A one-dimensional atom ABCD with contact forces

The real line holds one particle A of mass 5 and charge −1, one particle B of mass 3 and charge 1, one particle C of mass 1 and charge 1 and a fixed centre D of charge 6. H = Σpᵢ²/2mᵢ + Σgᵢⱼδ(xᵢ − xⱼ) over six pairs (ħ = 1), with the charges' products g(AB) = −1, g(AC) = −1, g(AD) = −6, g(BC) = 1, g(BD) = 6 and g(CD) = 6. Is ABCD stable, and where is the bottom E of its spectrum?

Decimal bounds are rounded outwards (lower ones down, upper ones up). Percentages come from the printed bounds.

A pair of reduced mass μ has the cusp exp(−κ|x|), with κ = −μg: κ(AB) = 1 × 15/8 = 15/8, κ(AC) = 1 × 5/6 = 5/6, κ(AD) = 6 × 5 = 30, κ(BC) = −1 × 3/4 = −3/4, κ(BD) = −6 × 3 = −18 and κ(CD) = −6 × 1 = −6. So AB is bound at −½ × 15/8 × 1 = −15/16, AC is bound at −½ × 5/6 × 1 = −5/12 and AD is bound at −½ × 30 × 6 = −90.

Share each particle's kinetic energy equally among its attractive pairs (three for A, one for B, one for C), which then have reduced masses μ(AB) = 5/2, μ(AC) = 15/16 and μ(AD) = 15. Dropping the BC, BD and CD repulsion leaves E ≥ −Σμg²/2 = −8695/32 ≥ −271.7188.

Barta: E is at least the least Hψ/ψ of any positive ψ. The product ψ of the six cusps cancels every δ, and decays in each gap at the rate a = Σκ of the pairs spanning it. With vᵢ = −∂ᵢ ln ψ/mᵢ, the twelve orderings up to reflection have
ordering | a | v | Hψ/ψ = −Σ½mv²
ABCD | 785/24, 145/12, 6 | −157/24, 55/8, 73/12, 0 | −18853/96
ABDC | 785/24, 145/12, −71/12 | −157/24, 55/8, 0, −71/12 | −18757/96
ACBD | 785/24, 201/8, 6 | −157/24, 91/12, 51/8, 0 | −18883/96
ACDB | 785/24, 201/8, −135/8 | −157/24, 91/12, 0, −45/8 | −17587/96
ADBC | 785/24, −511/24, −71/12 | −157/24, 0, −41/8, −71/12 | −15733/96
ADCB | 785/24, −511/24, −135/8 | −157/24, 0, −53/12, −45/8 | −15763/96
BACD | −135/8, 145/12, 6 | 45/8, −139/24, 73/12, 0 | −14383/96
BADC | −135/8, 145/12, −71/12 | 45/8, −139/24, 0, −71/12 | −14287/96
BCAD | −135/8, −511/24, 6 | 45/8, 53/12, −131/24, 0 | −12643/96
BDAC | −135/8, 201/8, −71/12 | 45/8, 0, 149/24, −71/12 | −15487/96
CABD | −71/12, 201/8, 6 | 71/12, −149/24, 51/8, 0 | −16783/96
CBAD | −71/12, −511/24, 6 | 71/12, 41/8, −131/24, 0 | −12613/96
The least value, in ACBD, proves E ≥ −18883/96 ≥ −196.6980. The rate between AD and BC is −511/24, so ψ is not normalizable and is no trial state.

The v need not be a gradient. Squaring ∂ᵢ + mᵢvᵢ proves E ≥ −max Σ½mv² whenever the separation speeds of two neighbours, before and after their exchange, add up to at least −2g: 2 for AB, 2 for AC, 12 for AD, −2 for BC, −12 for BD and −12 for CD. The centre D keeps v = 0. The optimum rounds to this, with v reversed and negated in mirror images.
ordering | v | Σ½mv²
ABCD | −2.42, 1.35, 4.55, 0 | 27.726
ABDC | −3.5, 5.18, 0, 1.27 | 71.68005
ACBD | −2.37, 3.02, 2.11, 0 | 25.2806
ACDB | −2.69, 7.42, 0, 0.72 | 46.39605
ADBC | −6, 0, 0, 0 | 90
ADCB | −6, 0, 0, 0 | 90
BACD | −2.57, −1.36, 8.3, 0 | 48.97635
BADC | 0, −6, 0, 0 | 90
BCAD | 0, 0, −6, 0 | 90
BDAC | 0, 0, 6, 0 | 90
CABD | −2.98, −3.01, 5.58, 0 | 73.79505
CBAD | 0, 0, −6, 0 | 90
In CBAD, for instance, CB has 0 + 0 = 0 with BCAD, BA has −6 + 8.59 = 2.59 with CABD and AD has 6 + 6 = 12 with CBDA. Hence E ≥ −90.

For an upper bound, let the rate in a gap depend freely on the two groups that it separates: a = 30 for A–BCD, 0.01 for B–ACD, 0.01 for C–ABD, 30 for D–ABC, 30 for AB–CD, 30 for AC–BD and 0.01 for AD–BC.
ordering | probability | v | Σ½mv² | contacts Σga
ABCD | under 0.0001 | −6, 0, 0, 0 | 90.00 | −30 + 30 + 180 = 180
ABDC | 0.0001 | −6, 0, 0, 0.01 | 90.00 | −30 + 180 + 0.06 = 150.06
ACBD | under 0.0001 | −6, 0, 0, 0 | 90.00 | −30 + 30 + 180 = 180
ACDB | 0.0001 | −6, 0, 0, 1/300 | 90.00 | −30 + 180 + 0.06 = 150.06
ADBC | 0.1666 | −6, 0, 0, 0.01 | 90.00 | −180 + 0.06 + 0.01 = −179.93
ADCB | 0.1666 | −6, 0, 0, 1/300 | 90.00 | −180 + 0.06 + 0.01 = −179.93
BACD | 0.0001 | −1/300, −5.998, 0, 0 | 89.94 | −0.01 − 30 + 180 = 149.99
BADC | 0.1666 | −1/300, −5.998, 0, 0.01 | 89.94 | −0.01 − 180 + 0.06 = −179.95
BCAD | 0.1666 | −1/300, 0, −5.998, 0 | 89.94 | 0.01 − 0.01 − 180 = −180
BDAC | 0.1666 | −1/300, 0, 5.998, 0.01 | 89.94 | 0.06 − 180 − 0.01 = −179.95
CABD | 0.0001 | −0.01, −5.998, 0, 0 | 89.94 | −0.01 − 30 + 180 = 149.99
CBAD | 0.1666 | −0.01, 0, −5.998, 0 | 89.94 | 0.01 − 0.01 − 180 = −180
The unrounded entries give E ≤ −89.9266, and sums of 3, 8 and 24 such functions give −89.9760, −89.9776 and −89.9908 (1.0 s).

Against E ≤ −90, the energy of separated fragments, relative gaps are 202% for shared kinetic energy, 119% for Barta and 0% for the unrounded v, whose bound is −90 (30 ms). Dropping the BC repulsion costs less than 0.002. Dropping the BD repulsion lowers that to −91.486. Dropping the CD repulsion lowers that to −90.500.

The same bound on the fragments gives thresholds of at least −90.0001 for B + ACD, at least −90.0001 for C + ABD, −90 for AD + BC, at least −1.0667 for D + ABC, −15/16 for AB + CD, −5/12 for AC + BD and 0 for A + BCD. The lower bound equals a threshold, so E = −90 exactly and nothing is bound below it.